Bosons with density-assisted hopping on the stacked kagome lattice at filling 1/2

Each site of the infinite stacked kagome lattice (kagome layers directly above one another) holds any number of bosons, n = b†b. A site has 4 in-plane bonds and 2 interlayer bonds.
H = −Σ_in-plane K_ij − ½ Σ_interlayer K_ij + Σ u_i, with K_ij = b_i†b_j + (1/3)b_i†(n_i + n_j)b_j + h.c. and u = 8n(n − 1).
Bound e, the lowest energy per site at mean density ⟨n⟩ = 1/2.

Bounds and percentage ranges are rounded outwards (lower ends down, upper ends up), and the tail's coefficients down. Gaps and other percentages come from the printed numbers.

Anderson's bound writes H as a sum of overlapping cluster Hamiltonians h, each at least its lowest level. A chemical potential handles the density: replacing u by v = u + 3n shifts e by 1.5. Each h conserves N = Σ n, so small N can be diagonalized (levels at or near the minimum are rounded down, to certified floors). For the tail of large N, h is bounded by a sum of one-site floors, since K_ij ≤ κ_i + κ_j with κ = (2/3)n + (2/3)n².
An in-plane bond has h = −K₁₂ + 0.2(v₁ + v₂). On |1, 1⟩, |2, 0⟩ (symmetrized) it is [1.2, −8/3; −8/3, 4.4]. For N = 0…2 the lowest levels are 0, −0.4001, −0.31. For whole n the floor is (14/15)n² − (5/3)n ≥ 1.1n − 11/6 on each end, so h ≥ 1.1N − 11/3, which is at least −0.3667 from N = 3 on.
An interlayer bond has 1/2 times the h of an in-plane bond.
So e ≥ −1.5 + 2 × (−0.4001) − 0.2001 ≥ −2.501.

For the star of bonds around a site, let h be 0.51u + 1.61n at the centre, plus the mean of 0.39u + 1.28n − 2K over its 4 in-plane neighbours, plus the mean of 0.1u + 0.29n − 0.5K over its 2 interlayer neighbours. For N = 0…7 the lowest levels are 0, −0.296, −0.472, −0.5551, −0.5551, −0.467, −0.271, 0.063, and none is below 0.559 from there to N = 13. For whole n the floor is (181/75)n² − 4.1367n ≥ 0.7n − 2.4234 on the centre, (67/150)n² − (119/150)n ≥ 0.7n − 1.2 on each of 4 tips and (7/30)n² − (253/600)n ≥ 0.7n − 1.31 on each of 2 tips, so h ≥ 0.7N − 9.8434, which is at least −0.0434 from N = 14 on. The stars add up to H with u replaced by u + 3.18n, so e ≥ −1.59 − 0.5551 ≥ −2.146.

Trial states bound e from above. The best Gutzwiller product of one-site states that was found has probabilities P(0), P(1), … ≈ 0.538, 0.425, 0.036, 0.001, <0.001, … with |⟨b⟩| = 0.66. From its unrounded amplitudes, on-site energy 0.6303 and hopping −2.6421 give e ≤ −2.011. Products of clusters of 2 sites, holding 1/4 of the in-plane bonds, give −2.016. Those of 3 sites, holding 1/2 of the in-plane bonds, give −2.024.

In the table, a cluster's bonds first have equal weights within a class, each with its share of its ends. Then each u, n and bond gets its own weight. The chemical potential is optimized for every entry. Sectors up to the listed N (lower for a row's smaller clusters) are certified one by one, on symmetric states, which hold the lowest level by Perron–Frobenius. A star's rim is the bonds among its tips. An asterisk means that the tail's floor is reached, so a higher N could do better. Gaps from the reweighted bounds to −2.024 are relative to T = 2.63, the size of the hopping energy in the cluster product.
clusters | sites | N ≤ | states in the largest sector | e ≥ (equal) | e ≥ (reweighted) | gap | seconds
bonds | 2, 2 | 24 | 13 | −2.501 | −2.501 | 18% | 0.1
triangles + interlayer bonds | 3, 2 | 10 | 14 | −2.315 | −2.282* | 9.8% | 0.1
4-rings | 4 | 6 | 24 | −2.298 | −2.298 | 10% | 0.03
stars | 7 | 15 | 2981 | −2.146 | −2.146 | 4.6% | 1
stars with their rims | 7 | 15 | 5480 | −2.155 | −2.145 | 4.6% | 2

Once averaged over the lattice's symmetries, a state has the same ⟨n⟩, ⟨u⟩ and ⟨K⟩ throughout each class, and reweighting exploits that. The optimum of the equally weighted stars with their rims has these uncertified averages:
part | averages | its best share of the class's u or K
α: 1 site of degree 6 | ⟨n⟩ = 0.50, ⟨u⟩ = 0.480 | 0.49
β: 4 sites of degree 2 | ⟨n⟩ = 0.51, ⟨u⟩ = 0.444 | 0.41
γ: 2 sites of degree 1 | ⟨n⟩ = 0.47, ⟨u⟩ = 0.405 | 0.10
4 in-plane bonds α–β | ⟨K⟩ = 1.04 | 0.95
2 interlayer bonds α–γ | ⟨K⟩ = 1.00 | 1.00
2 in-plane bonds β–β | ⟨K⟩ = 1.08 | 0.05
After reweighting, ⟨u⟩ = 0.474 on sites, ⟨K⟩ = 1.05 on in-plane bonds and ⟨K⟩ = 1.03 on interlayer bonds. Leaving the weights of n, of u or of the bonds unoptimized gives −2.150, −2.152 or −2.153. With all weights free, also making equivalent sites agree on every P(n) up to n = 4 adds nothing visible. At the reweighted optimum (−2.145) the 7-site cluster has N = 3 and 4 with weights 0.50 and 0.50, and P(n) ≈ 0.529, 0.442, 0.028, 0.001, <0.001, … on a site of degree 6, against 0.537, 0.427, 0.035, 0.001, <0.001, … in the cluster product. Thus −2.145 ≤ e ≤ −2.024, and the Gutzwiller bound is too high by 0.49% to 5.1% of T.

With the hopping scaled by s, using reweighted stars with their rims:
s | e ≥ | Gutzwiller e ≤ | its largest |⟨b⟩|
1/4 | −0.418 | −0.359 | 0.55
1/2 | −0.929 | −0.821 | 0.60
3/4 | −1.511 | −1.379 | 0.64
5/4 | −2.816 | −2.694 | 0.68
As e is concave in s, the true hopping energy at s = 1 is at least (−2.816 + 2.024)/0.25 = −3.168 and at most (−2.024 + 0.929)/0.5 = −2.19.